Critical couplings of the Gaussian-screened Coulomb potential in four dimensions, from Birman–Schwinger traces

In the continuum in four dimensions, H = −∇² − g v(r) (ħ = 1, mass ½), with v(r) = e^(−r²)/r. Bound states with ℓ = 0 appear at couplings g₁ < g₂ < …. Bound the first two from the sums Tₙ = Σⱼ gⱼ⁻ⁿ, then repeat for ℓ = 1 and for ℓ = 2.

Bounds are rounded outwards (lower ones down, upper ones up). Percentages come from the printed numbers.

At zero energy the radial function is f, with f″ + 3f′/r = −g v f and f(0) = 1. It decays when the Jost function D(g) = f(∞) vanishes. Expanding f = Σ(−g)ⁿfₙ gives f₀ = 1 and fₙ₊₁(r) = ∫₀^r s v(s) [1 − (s/r)²] fₙ(s) ds/2, and these nested integrals were enclosed with piecewise Taylor polynomials in 0.4 s. With D = Σ(−g)ⁿdₙ:

d₁ = ∫ r v dr/2 = √π/4 ≈ 0.4431135
d₂ ≈ 0.07134954, d₃ ≈ 0.006010051, d₄ ≈ 0.0003122856, d₅ ≈ 0.00001102154, d₆ ≈ 2.815963×10⁻⁷

Decimals are shown rounded, and later steps use unrounded values. D is the determinant Π(1 − g/gⱼ) of a positive kernel, so T₁ = d₁, T₂ = d₁T₁ − 2d₂, and so on by Newton's identities:

T₂ ≈ 0.19634954 − 0.14269908 ≈ 0.05365046
T₃ ≈ 0.02377324 − 0.03161594 + 0.01803015 ≈ 0.01018745
T₄ ≈ 0.004514197 − 0.003827936 + 0.002663135 − 0.001249142 ≈ 0.002100254
T₅ ≈ 0.0004429525, T₆ ≈ 0.00009409312

Positivity means Tₙ^(−1/n) < g₁ < Tₙ₋₁/Tₙ. By Bonferroni's inequalities, the first zero of D cut off at order n is a lower bound for odd n and an upper one for even n. A validated node count gives 4.69043 < g₁ < 4.69044, and brackets give each printed bound's relative error, from the middle of that interval.

n | Tₙ^(−1/n) | Tₙ₋₁/Tₙ | zero at order n
1 | 2.25 (52%) | none | 2.25 (52%)
2 | 4.31 (8.1%) | 8.26 (76%) | none
3 | 4.612 (1.7%) | 5.27 (12%) | 3.90 (17%)
4 | 4.671 (0.41%) | 4.86 (3.6%) | none
5 | 4.6852 (0.11%) | 4.742 (1.1%) | 4.650 (0.86%)
6 | 4.6889 (0.033%) | 4.708 (0.37%) | 4.6944 (0.085%)

Four traces also define a 2×2 Ritz problem, (T₁ − gT₂)(T₃ − gT₄) = (T₂ − gT₃)², or g² − 43.17842g + 183.8957 = 0. Its roots G₁ ≈ 4.79045 and G₂ ≈ 38.388 give g₁ ≤ 4.80, 1.5 times closer than T₃/T₄, and g₂ ≤ 38.4. Taking G₂⁻⁴ ≈ 4.60×10⁻⁷ out of T₄ raises that trace's bound from 4.67123 to g₁ ≥ 4.67149, which removes 1.4% of its error. Taking G₁⁻² ≈ 0.043576 out of T₂ gives g₂ ≥ 9.9, which is 26% below the node count's g₂ ≈ 13.328.

For ℓ = 1, the kernel is [1 − (s/r)⁴]/4:
d₁ = ∫ r v dr/4 = √π/8 ≈ 0.2215567
d₂ ≈ 0.02083333, d₃ ≈ 0.001132149, d₄ ≈ 0.00004067119
T₂ ≈ 0.0490873852 − 0.0416666667 ≈ 0.007420719
T₃ ≈ 0.001644110 − 0.004615765 + 0.003396447 ≈ 0.0004247920
T₄ ≈ 0.00009411554 − 0.00015459830 + 0.00025083524 − 0.00016268477 ≈ 0.00002766771
Then g² − 119.7501g + 1570.356 = 0, so 13.78 ≤ g₁ ≤ 15.00 and, from T₃, 19.8 ≤ g₂ ≤ 104.8.

For ℓ = 2, the kernel is [1 − (s/r)⁶]/6:
d₁ = ∫ r v dr/6 = √π/12 ≈ 0.1477045
d₂ ≈ 0.009779579, d₃ ≈ 0.0003905734, d₄ ≈ 0.00001066996
T₂ ≈ 0.0218166156 − 0.0195591572 ≈ 0.002257458
T₃ ≈ 0.000333436740 − 0.001444487648 + 0.001171720194 ≈ 0.00006066929
T₄ ≈ 8.9611259×10⁻⁶ − 0.0000220769921 + 0.0000576894436 − 0.0000426798351 ≈ 1.893742×10⁻⁶
Then g² − 240.2156g + 6503.657 = 0, so 26.9 ≤ g₁ ≤ 31.2 and, from T₄, 33.1 ≤ g₂ ≤ 210.

In these two cases node counts give g₁ ≈ 14.059 and 28.075, and g₂ ≈ 27.457 and 46.188, so g₂/g₁ goes from 2.84 to 1.95 and 1.65. Bargmann's 1/T₁ now falls short of g₁ by 68% and 76%, and T₂^(−1/2) by 17% and 25%. These intervals don't order the second ℓ = 0 level and the first ℓ = 2 level, which the node count puts at g ≈ 13.328 and 28.075.